An angle-dependent inverse-square term in three dimensions

(a) In polar coordinates in three dimensions, let K = −∇² + 16r² + V(θ)/r² with V = 2 − cos θ (ħ²/2m = 1). Decide whether K is bounded below, and if so enclose its lowest energy E₀.
(b) As in (a), with V = 2 − 2 cos θ.
(c) As in (a), with V = 3 − 4 cos θ.

Bounds are rounded outwards (lower ones down, upper ones up). Gaps and percentages come from the rounded numbers as printed.

(a) Let Λ be the lowest level of the angular operator H = L² + V. The radial problem has Λ/r², so by Hardy's inequality K is bounded below if Λ > −1/4, and not if Λ < −1/4. The ground state of H has no node, so work among functions of θ alone. The angular Laplacian is Δψ = ψ″ + ψ′ cot θ, with weight sin θ. With c = cos θ ∈ [−1, 1], V = 2 − c.

For real W(θ), integrating ‖ψ′ + Wψ‖² by parts gives H = A†A + U, with A = d/dθ + W and U = V + div W − W², where div W = W′ + W cot θ. As A†A ≥ 0, Λ ≥ inf U, and a number lies under U if the difference can be written with no negative term. With W = a sin θ, U = a²c² + (2a − 1)c + 2 − a², and inf U is largest near a = 0.431. For W = (5/12) sin θ,
  div W = 5c/6 and W² = 25/144 − 25c²/144
  U = 25c²/144 − c/6 + 263/144
  U − 257/144 = 25c²/144 − c/6 + 1/24 = (1/6)(c − 1/2)² + c²/144 ≥ 0
so Λ ≥ 257/144 > 1.784.

Take ψ = 1 + c/2, so that ψ′ = −(1/2) sin θ. Averaging over the normalized measure, ⟨cⁿ⁺²⟩/⟨cⁿ⟩ = (n + 1)/(n + 3) and odd moments vanish, so ⟨c²⟩ = 1/3. Then
  norm = ⟨c²/4 + c + 1⟩ = 1/12 + 1 = 13/12
  kinetic = ⟨−c²/4 + 1/4⟩ = −1/12 + 1/4 = 1/6
  potential = ⟨−c³/4 − c²/2 + c + 2⟩ = −1/6 + 2 = 11/6
and Λ ≤ (1/6 + 11/6)/(13/12) = 24/13 < 1.847.

So K is bounded below. Its Friedrichs extension has E₀ = 8(1 + √(Λ + 1/4)), which increases with Λ: E₀ ≥ 8(1 + √(293/144)) = 8 + 2√293/3 > 19.411 and E₀ ≤ 8(1 + √(109/52)) = 8 + 4√1417/13 < 19.583.

So 19.411 ≤ E₀ ≤ 19.583, a gap of 0.88% of E₀ itself. Numerically (uncertified) E₀ ≈ 19.5719. On the same scale the lower bound misses it by 0.82%, and the upper by 0.057%.

(b) With c = cos θ ∈ [−1, 1], V = 2 − 2c.

With W = (bc + a) sin θ, U = b²c⁴ + 2abc³ + (a² − b² + 3b)c² + (−2ab + 2a − 2)c − a² − b + 2, and inf U is largest near a = 0.843 and b = −0.135. For W = (17/20 − 23c/160) sin θ,
  div W = −69c²/160 + 17c/10 + 23/160 and W² = −529c⁴/25600 + 391c³/1600 − 17967c²/25600 − 391c/1600 + 289/400
  U = 529c⁴/25600 − 391c³/1600 + 6927c²/25600 − 89c/1600 + 1137/800
  U − 113/80 = (1 − c)[(225/3584)(c − 28/75)² + c²(28839/179200 − 529c/25600)] ≥ 0
so Λ ≥ 113/80 = 1.4125.

Take ψ = 1 + 7c/8 + c²/4, so that ψ′ = (−c/2 − 7/8) sin θ. Averaging over the normalized measure, ⟨cⁿ⁺²⟩/⟨cⁿ⟩ = (n + 1)/(n + 3) and odd moments vanish, so ⟨c²⟩ = 1/3 and ⟨c⁴⟩ = 1/5. Then
  norm = ⟨c⁴/16 + 7c³/16 + 81c²/64 + 7c/4 + 1⟩ = 1/80 + 27/64 + 1 = 459/320
  kinetic = ⟨−c⁴/4 − 7c³/8 − 33c²/64 + 7c/8 + 49/64⟩ = −1/20 − 11/64 + 49/64 = 87/160
  potential = ⟨−c⁵/8 − 3c⁴/4 − 53c³/32 − 31c²/32 + 3c/2 + 2⟩ = −3/20 − 31/96 + 2 = 733/480
and Λ ≤ (87/160 + 733/480)/(459/320) = 1988/1377 < 1.4438.

So K is bounded below. Its Friedrichs extension has E₀ = 8(1 + √(Λ + 1/4)), which increases with Λ: E₀ ≥ 8(1 + √(133/80)) = 8 + 2√665/5 > 18.3150 and E₀ ≤ 8(1 + √(9329/5508)) = 8 + 4√158593/153 < 18.4115.

So 18.3150 ≤ E₀ ≤ 18.4115, a gap of 0.52% of E₀ itself. Numerically (uncertified) E₀ ≈ 18.40835. On the same scale the lower bound misses it by 0.51%, and the upper by 0.017%.

(c) With c = cos θ ∈ [−1, 1], V = 3 − 4c.

With W = (bc + a) sin θ, U = b²c⁴ + 2abc³ + (a² − b² + 3b)c² + (−2ab + 2a − 4)c − a² − b + 3, and inf U is largest near a = 1.38 and b = −0.250. For W = (139/100 − 13c/50) sin θ,
  div W = −39c²/50 + 139c/50 + 13/50 and W² = −169c⁴/2500 + 1807c³/2500 − 3729c²/2000 − 1807c/2500 + 19321/10000
  U = 169c⁴/2500 − 1807c³/2500 + 2169c²/2000 − 1243c/2500 + 13279/10000
  U − 5/4 = (c − 1/3)²[(1 − c)(1144/1875 − 169c/2500) + 451/30000] + (1139/135000 − 691c/135000) ≥ 0
so Λ ≥ 5/4 = 1.25.

Take ψ = 1 + 7c/4 + c², so that ψ′ = (−2c − 7/4) sin θ. Averaging over the normalized measure, ⟨cⁿ⁺²⟩/⟨cⁿ⟩ = (n + 1)/(n + 3) and odd moments vanish, so ⟨c²⟩ = 1/3 and ⟨c⁴⟩ = 1/5. Then
  norm = ⟨c⁴ + 7c³/2 + 81c²/16 + 7c/2 + 1⟩ = 1/5 + 27/16 + 1 = 231/80
  kinetic = ⟨−4c⁴ − 7c³ + 15c²/16 + 7c + 49/16⟩ = −4/5 + 5/16 + 49/16 = 103/40
  potential = ⟨−4c⁵ − 11c⁴ − 39c³/4 + 19c²/16 + 13c/2 + 3⟩ = −11/5 + 19/48 + 3 = 287/240
and Λ ≤ (103/40 + 287/240)/(231/80) = 905/693 < 1.306.

So K is bounded below. Its Friedrichs extension has E₀ = 8(1 + √(Λ + 1/4)), which increases with Λ: E₀ ≥ 8(1 + √(3/2)) = 8 + 4√6 > 17.797 and E₀ ≤ 8(1 + √(4313/2772)) = 8 + 4√332101/231 < 17.979.

So 17.797 ≤ E₀ ≤ 17.979, a gap of 1.0% of E₀ itself. Numerically (uncertified) E₀ ≈ 17.9443. On the same scale the lower bound misses it by 0.82%, and the upper by 0.19%.